Handy–Bessis bounds for the potential 5/r − 0.5r inside a hard wall at r = 4 (two dimensions, ℓ = 0)

A particle in two dimensions has H = ½p² + V(r) inside a hard wall at r = 4, with V = 5/r − 0.5r and ħ = m = 1. Its angular momentum is ℓ = 0. Bound the lowest level of this sector, E₀.

Bounds, including derived ones, are rounded outwards (lower ones down, upper ones up). Widths come from the printed numbers.

The reduced radial function u obeys −0.5u″ + Uu = Eu, with U = −0.125r⁻² + 5r⁻¹ − 0.5r, and vanishes at the origin like √r. The lowest state has no node, so μₜ = ∫rᵗ Gu dr, with G = √r, are the moments of a positive measure. For a test function Gh, (H − E)Gh = GR with
  R = −0.5h″ − 0.5r⁻¹h′ + (−0.5r + 5r⁻¹ − E)h.
At E = E₀, ∫GRu dr = −σh(4), where σ = 0.5√r |u′| at r = 4. Taking h = rᵗ gives
  −0.5μₜ₊₁ − Eμₜ + 5μₜ₋₁ − 0.5t²μₜ₋₂ + σ·4ᵗ = 0
With μ₀ = 1, in terms of E, μ₁ and μ₋₁,
  σ = E + 0.5μ₁ − 5μ₋₁
  μ₂ = 10 + 8E + 4μ₁ − 2Eμ₁ − 41μ₋₁
  μ₃ = −4 + 12E − 16E² + 26μ₁ − 8Eμ₁ + 4E²μ₁ − 160μ₋₁ + 82Eμ₋₁
  μ₄ = 100 + 216E − 24E² + 32E³ + 95μ₁ − 72Eμ₁ + 16E²μ₁ − 8E³μ₁ − 1050μ₋₁ + 320Eμ₋₁ − 164E²μ₋₁

Their Hankel matrix must be positive, also when weighted by 4r⁻¹ − 1. For instance,
  μ₂ − μ₁² = 10 + 8E + 4μ₁ − 2Eμ₁ − 41μ₋₁ − μ₁² ≥ 0
  μ₁μ₃ − μ₂² = −100 − 160E − 64E² − 84μ₁ − 12Eμ₁ + 16E²μ₁ + 820μ₋₁ + 656Eμ₋₁ + 10μ₁² + 8Eμ₁² + 168μ₁μ₋₁ − 82Eμ₁μ₋₁ − 1681μ₋₁² ≥ 0
Where that fails, some h has R > 0 and is not negative at a wall, which the integral above forbids at E₀. At E = 0.8,
  h = −r³ + 6r² − 9.5r + 6.2
  h′ = −3r² + 12r − 9.5
  h″ = −6r + 12
  R = 0.5r⁴ − 2.2r³ − 5.05r² + 39r − 64.46 + 35.75r⁻¹
R is positive for 0 < r < 4, with minimum 0.077 at r ≈ 3.09. As h > 0 too, the local energy E + R/h exceeds E, and E₀ > 0.8 (Barta).
At E = 1.07,
  h = −r⁷ + 20r⁶ − 150r⁵ + 546r⁴ − 1077r³ + 1255r² − 771r + 220.3
  h′ = −7r⁶ + 120r⁵ − 750r⁴ + 2184r³ − 3231r² + 2510r − 771
  h″ = −42r⁵ + 600r⁴ − 3000r³ + 6552r² − 6462r + 2510
  R = 0.5r⁸ − 8.93r⁷ + 48.6r⁶ + 12r⁵ − 1155.72r⁴ + 5129.89r³ − 10710.35r² + 11836.32r − 6600.721 + 1487r⁻¹
R is positive for 0 < r < 4, with minimum 0.29 at r ≈ 3.07. Also h > 0, so E₀ > 1.07.
At E = 1.16,
  h = −r⁵ + 12r⁴ − 51.3r³ + 98.6r² − 95r + 37.62
  h′ = −5r⁴ + 48r³ − 153.9r² + 197.2r − 95
  h″ = −20r³ + 144r² − 307.8r + 197.2
  R = 0.5r⁶ − 4.84r⁵ + 6.73r⁴ + 82.708r³ − 419.376r² + 815.24r − 715.8392 + 235.6r⁻¹
R is positive for 0 < r < 4, with minimum 0.014 at r ≈ 2.53. Here h(4) = 0.02, and h changes sign at r ≈ 1.11 and just inside the wall. Kept only where h < 0, so that hR < 0, the test function is a trial state of energy below E, so E₀ < 1.16.
At E = 1.12,
  h = r⁷ − 40r⁶ + 340r⁵ − 1045r⁴ + 1140r³ − 163r² − 1052r + 672.3
  h′ = 7r⁶ − 240r⁵ + 1700r⁴ − 4180r³ + 3420r² − 326r − 1052
  h″ = 42r⁵ − 1200r⁴ + 6800r³ − 12540r² + 6840r − 326
  R = −0.5r⁸ + 18.88r⁷ − 120.2r⁶ − 82.8r⁵ + 3020.4r⁴ − 10670.3r³ + 14768.56r² − 5102.91r − 5686.976 + 3887.5r⁻¹
R is positive for 0 < r < 4, with minimum 0.37 at r ≈ 3.44. Here h(4) = 0.3, and h changes sign at r ≈ 0.774 and just inside the wall, so E₀ < 1.12.
The table has the best bounds found as more moments are used, each with an exactly checked h. Diagonalization guides the search for E. The interval's width is relative to the first excitation energy in this sector, E₁ − E₀ ≈ 1.93.

moments up to | matrix size | E₀ | width | seconds
r² | 2 | ≥ −0.08 | — | 0.03
r⁴ | 3 | [0.87, 4.94] | 2.1 | 0.05
r⁶ | 4 | [1.02, 1.144] | 0.064 | 0.04
r⁸ | 5 | [1.080, 1.113] | 0.017 | 0.05
r¹⁰ | 6 | [1.0948, 1.0970] | 0.0011 | 0.05
r¹² | 7 | [1.095756, 1.095792] | 1.9×10⁻⁵ | 0.06
r¹⁴ | 8 | [1.0957733, 1.0957799] | 3.4×10⁻⁶ | 0.07
r¹⁶ | 9 | [1.09577646, 1.09577677] | 1.6×10⁻⁷ | 0.1

With moments up to r⁶: without the matrix weighted by 4r⁻¹ − 1, only E₀ ≥ 0.73 is found.

Let E* be the lowest level for ℓ = 1. With test functions r^(3/2) h, and now μₜ = ∫rᵗ r^(3/2) u dr and σ = 0.5r^(3/2) |u′| at r = 4,
  R = −0.5h″ − 1.5r⁻¹h′ + (−0.5r + 5r⁻¹ − E)h
  −0.5μₜ₊₁ − Eμₜ + 5μₜ₋₁ − 0.5t(t + 2)μₜ₋₂ + σ·4ᵗ = 0
  σ = E + 0.5μ₁ − 5μ₋₁
  μ₂ = 10 + 8E + 4μ₁ − 2Eμ₁ − 43μ₋₁
  μ₃ = −8 + 12E − 16E² + 26μ₁ − 8Eμ₁ + 4E²μ₁ − 160μ₋₁ + 86Eμ₋₁
At E = 1.1,
  h = r⁵ − 86r³ + 432r² − 726.5r + 474.1
  h′ = 5r⁴ − 258r² + 864r − 726.5
  h″ = 20r³ − 516r + 864
  R = −0.5r⁶ − 1.1r⁵ + 48r⁴ − 138.9r³ − 541.95r² + 3367.1r − 5882.01 + 3460.25r⁻¹
R is positive for 0 < r < 4, with minimum 0.16 at r ≈ 3.17. Also h > 0, so E* > 1.1.
At E = 1.2,
  h = −r⁵ + 10.4r⁴ − 35.7r³ + 50r² − 41.4r + 12.04
  h′ = −5r⁴ + 41.6r³ − 107.1r² + 100r − 41.4
  h″ = −20r³ + 124.8r² − 214.2r + 100
  R = 0.5r⁶ − 4r⁵ + 0.37r⁴ + 87.34r³ − 342.6r² + 561.41r − 421.448 + 122.3r⁻¹
R is positive for 0 < r < 4, with minimum 0.051 at r ≈ 3.47. Here h(4) = 0.04, and h changes sign at r ≈ 0.500 and just inside the wall, so E* < 1.2.
Moments up to r¹⁶ put E* in [1.16350021, 1.16350026], and E* − E₀ in [0.06772344, 0.06772380].